A ferromagnet with one antiferromagnetic bond on a square with a triangular roof

For spins ½, Dᵢⱼ = 1/4 − Sᵢ·Sⱼ projects a pair on its singlet. Up to which K is the polarized state, of energy 0, a ground state?
  (a) H = D₁₂ + D₁₄ + D₁₅ + D₂₃ + D₃₄ − K·D₂₅
  (b) H = D₁₂ + 2D₁₄ + 4D₁₅ + 2D₂₃ + 2D₃₄ − K·D₂₅
  (c) H = D₁₂ + D₁₅ + D₂₃ + D₂₅ + 3D₃₄ − K·D₁₄
  (d) H = D₁₂ + 4D₁₅ + D₂₃ + 4D₂₅ + 4D₃₄ − K·D₁₄

Bounds are rounded outwards (lower ones down, upper ones up).

(a) By the octopus inequality of Caputo, Liggett and Richthammer, a star of positive couplings obeys Σᵢ JᵢDₖᵢ ≥ Σ JᵢJⱼDᵢⱼ/ΣJ, summed over the pairs of its ends, just as a star of conductances equals a mesh. Remove sites 3, 4 and 1 in turn:
  D₂₃ + D₃₄ ≥ (1/2)D₂₄
  D₁₄ + (1/2)D₂₄ ≥ (1/3)D₁₂, making (4/3)D₁₂
  (4/3)D₁₂ + D₁₅ ≥ (4/7)D₂₅
So H ≥ (4/7 − K)D₂₅, whatever the number of flipped spins.

One flipped spin with amplitudes cᵢ has 2⟨ψ|Dᵢⱼ|ψ⟩ = (cᵢ − cⱼ)². Take the network's voltages, in reverse order: c₂ = 7, c₅ = 0,
  c₁ = (4c₂ + 3c₅)/7 = 4
  c₄ = (2c₁ + c₂)/3 = 5
  c₃ = (c₂ + c₄)/2 = 6
Then 2⟨ψ|H|ψ⟩ = 3² + 1² + 4² + 1² + 1² − 7²K = 28 − 49K. The threshold is exactly K = 4/7 ≈ 0.5714.

Subtracting the mean of c leaves this unchanged, and makes the squared norm 126 − 22²/5 = 146/5. At K = 1, then, the ground-state energy is at least 4/7 − 1 = −3/7 ≥ −0.4286 and at most (28 − 49)/(2·(146/5)) = −105/292 ≤ −0.3595. Numerically (uncertified) it is −0.378.

(b) Remove sites 3, 4 and 1 in turn:
  2D₂₃ + 2D₃₄ ≥ D₂₄
  2D₁₄ + D₂₄ ≥ (2/3)D₁₂, making (5/3)D₁₂
  (5/3)D₁₂ + 4D₁₅ ≥ (20/17)D₂₅
So H ≥ (20/17 − K)D₂₅.

The voltages are c₂ = 17, c₅ = 0,
  c₁ = (5c₂ + 12c₅)/17 = 5
  c₄ = (2c₁ + c₂)/3 = 9
  c₃ = (c₂ + c₄)/2 = 13
Then 2⟨ψ|H|ψ⟩ = 12² + 2·4² + 4·5² + 2·4² + 2·4² − 17²K = 340 − 289K. The threshold is exactly K = 20/17 ≈ 1.1765.

The squared norm becomes 564 − 44²/5 = 884/5. At K = 2, then, the ground-state energy is at least 20/17 − 2 = −14/17 ≥ −0.8236 and at most (340 − 578)/(2·(884/5)) = −35/52 ≤ −0.6730. Numerically it is −0.703.

(c) Remove sites 3, 5 and 2 in turn:
  D₂₃ + 3D₃₄ ≥ (3/4)D₂₄
  D₁₅ + D₂₅ ≥ (1/2)D₁₂, making (3/2)D₁₂
  (3/2)D₁₂ + (3/4)D₂₄ ≥ (1/2)D₁₄
So H ≥ (1/2 − K)D₁₄.

The voltages are c₁ = 6, c₄ = 0,
  c₂ = (2c₁ + c₄)/3 = 4
  c₅ = (c₁ + c₂)/2 = 5
  c₃ = (c₂ + 3c₄)/4 = 1
Then 2⟨ψ|H|ψ⟩ = 2² + 1² + 3² + 1² + 3·1² − 6²K = 18 − 36K. The threshold is exactly K = 1/2 = 0.5.

The squared norm becomes 78 − 16²/5 = 134/5. At K = 1, then, the ground-state energy is at least 1/2 − 1 = −1/2 = −0.5 and at most (18 − 36)/(2·(134/5)) = −45/134 ≤ −0.3358. Numerically it is −0.361.

(d) Remove sites 3, 5 and 2 in turn:
  D₂₃ + 4D₃₄ ≥ (4/5)D₂₄
  4D₁₅ + 4D₂₅ ≥ 2D₁₂, making 3D₁₂
  3D₁₂ + (4/5)D₂₄ ≥ (12/19)D₁₄
So H ≥ (12/19 − K)D₁₄.

The voltages are c₁ = 19, c₄ = 0,
  c₂ = (15c₁ + 4c₄)/19 = 15
  c₅ = (c₁ + c₂)/2 = 17
  c₃ = (c₂ + 4c₄)/5 = 3
Then 2⟨ψ|H|ψ⟩ = 4² + 4·2² + 12² + 4·2² + 4·3² − 19²K = 228 − 361K. The threshold is exactly K = 12/19 ≈ 0.6316.

The squared norm becomes 884 − 54²/5 = 1504/5. At K = 1, then, the ground-state energy is at least 12/19 − 1 = −7/19 ≥ −0.3685 and at most (228 − 361)/(2·(1504/5)) = −665/3008 ≤ −0.2210. Numerically it is −0.229.